Three lower bounds compared for a particle on the 3-sphere

(a) A particle on the unit 3-sphere has H = −∇² + V with V = 2 cos θ + cos²θ (ħ²/2m = 1), where θ is the angle from a pole. E₀ is its lowest energy. Bound E₀ by a solvable potential, by a factorization and by Temple's inequality.
(b) As in (a), with V = 2 cos θ + 10 cos²θ.

Bounds are rounded outwards (lower ones down, upper ones up), and energy variances are rounded up. Gaps, percentages and ratios of misses come from the rounded numbers as printed.

(a) The ground state has no node, so work among functions of θ alone. Here ∇²ψ = ψ″ + 2ψ′ cot θ, with weight sin²θ. With c = cos θ ∈ [−1, 1], V = c² + 2c.

Without V, level n is n(n + 2). Since
  V + 1 = c² + 2c + 1 = (c + 1)² ≥ 0
min–max gives E₀ ≥ −1.

For real W(θ), integrating ‖ψ′ + Wψ‖² by parts gives H = A†A + U, with A = d/dθ + W and U = V + div W − W², where div W = W′ + 2W cot θ. As A†A ≥ 0, E₀ ≥ inf U, and a number lies under U if the difference can be written with no negative term. With W = (bc + a) sin θ, U = b²c⁴ + 2abc³ + (a² − b² + 4b + 1)c² + (−2ab + 3a + 2)c − a² − b, and inf U is largest near a = −0.566 and b = −0.255. For W = (−c/4 − 17/30) sin θ,
  div W = −c² − 17c/10 + 1/4 and W² = −c⁴/16 − 17c³/60 − 931c²/3600 + 17c/60 + 289/900
  U = c⁴/16 + 17c³/60 + 931c²/3600 + c/60 − 16/225
  U + 3/40 = (1/56)(c + 7/15)² + c²(c + 1)(c/16 + 53/240) + 251c²/12600 ≥ 0
so E₀ ≥ −3/40 = −0.075.

Let E₁ be the next level in this sector. Without V, level n is n(n + 2). Since
  V + 1 = c² + 2c + 1 = (c + 1)² ≥ 0
min–max gives E₁ ≥ 3 − 1 = 2. If E₁ ≥ ρ, then (H − E₀)(H − ρ) ≥ 0, so a state of mean energy η < ρ and variance σ² gives Temple's bounds η − σ²/(ρ − η) ≤ E₀ ≤ η.

For ψ = 1 − 7c/12, Hψ = −7c³/12 − c²/6 + c/4. Averaging over the normalized measure, ⟨cⁿ⁺²⟩/⟨cⁿ⟩ = (n + 1)/(n + 4) and odd moments vanish, so ⟨c²⟩ = 1/4, ⟨c⁴⟩ = 1/8 and ⟨c⁶⟩ = 5/64. Then
  ‖ψ‖² = ⟨49c²/144 − 7c/6 + 1⟩ = 49/576 + 1 = 625/576
  (ψ, Hψ) = ⟨49c⁴/144 − 35c³/72 − 5c²/16 + c/4⟩ = 49/1152 − 5/64 = −41/1152
  ‖Hψ‖² = ⟨49c⁶/144 + 7c⁵/36 − 19c⁴/72 − c³/12 + c²/16⟩ = 245/9216 − 19/576 + 1/64 = 85/9216
so η = (−41/1152)/(625/576) = −41/1250 and σ² = (85/9216)/(625/576) − (41/1250)² < 0.00743. Thus E₀ ≥ −41/1250 − 0.00743/(2 + 41/1250) > −0.0365.

So −0.0365 ≤ E₀ ≤ −0.0328, a gap of 0.38% of the zero-point energy (0.967). Numerically (uncertified) E₀ ≈ −0.03344. On the same scale the lower bounds −1.0000, −0.0750 and −0.0365 miss it by 100%, 4.3% and 0.32%, and the upper by 0.066%. Here Temple's inequality comes 0.04156/0.00306 ≈ 14 times closer than the factorization.

(b) With c = cos θ ∈ [−1, 1], V = 10c² + 2c.

Without V, level n is n(n + 2). Since
  V + 1/8 = 10c² + 2c + 1/8 = 10(c + 1/10)² + 1/40 ≥ 0
min–max gives E₀ ≥ −1/8.

With W = (bc + a) sin θ, U = b²c⁴ + 2abc³ + (a² − b² + 4b + 10)c² + (−2ab + 3a + 2)c − a² − b, and inf U is largest near a = −0.321 and b = −1.86. For W = (−29c/16 − 5/16) sin θ,
  div W = −29c²/4 − 15c/16 + 29/16 and W² = −841c⁴/256 − 145c³/128 + 51c²/16 + 145c/128 + 25/256
  U = 841c⁴/256 + 145c³/128 − 7c²/16 − 9c/128 + 439/256
  U − 1077/640 = (c + 2/5)²[(841/256)(c − 33/145)² + 61/3200] + (281/6400)(c + 1/5)² ≥ 0
so E₀ ≥ 1077/640 > 1.682.

Without V, level n is n(n + 2). Since
  V + 1/8 = 10c² + 2c + 1/8 = 10(c + 1/10)² + 1/40 ≥ 0
min–max gives E₁ ≥ 3 − 1/8 = 23/8.

For ψ = 1 − c/6 − 2c²/3, (H − 2)ψ = −20c⁴/3 − 3c³ + 17c²/3 + 11c/6 − 2/3. Averaging over the normalized measure, ⟨cⁿ⁺²⟩/⟨cⁿ⟩ = (n + 1)/(n + 4) and odd moments vanish, so ⟨c²⟩ = 1/4, ⟨c⁴⟩ = 1/8, ⟨c⁶⟩ = 5/64 and ⟨c⁸⟩ = 7/128. Then
  ‖ψ‖² = ⟨4c⁴/9 + 2c³/9 − 47c²/36 − c/3 + 1⟩ = 1/18 − 47/144 + 1 = 35/48
  (ψ, (H − 2)ψ) = ⟨40c⁶/9 + 28c⁵/9 − 179c⁴/18 − 31c³/6 + 209c²/36 + 35c/18 − 2/3⟩ = 25/72 − 179/144 + 209/144 − 2/3 = −1/9
  ‖(H − 2)ψ‖² = ⟨400c⁸/9 + 40c⁷ − 599c⁶/9 − 526c⁵/9 + 30c⁴ + 223c³/9 − 151c²/36 − 22c/9 + 4/9⟩ = 175/72 − 2995/576 + 15/4 − 151/144 + 4/9 = 217/576
so η = 2 + (−1/9)/(35/48) = 194/105 and σ² = (217/576)/(35/48) − (16/105)² < 0.494. Thus E₀ ≥ 194/105 − 0.494/(23/8 − 194/105) > 1.366.

So 1.682 ≤ E₀ ≤ 1.848, a gap of 8.6% of the zero-point energy (1.92). Numerically (uncertified) E₀ ≈ 1.8160. On the same scale the lower bounds −0.125, 1.682 and 1.366 miss it by 101%, 7.0% and 23%, and the upper by 1.7%. Here the factorization comes 0.45/0.134 ≈ 3.4 times closer than Temple's inequality.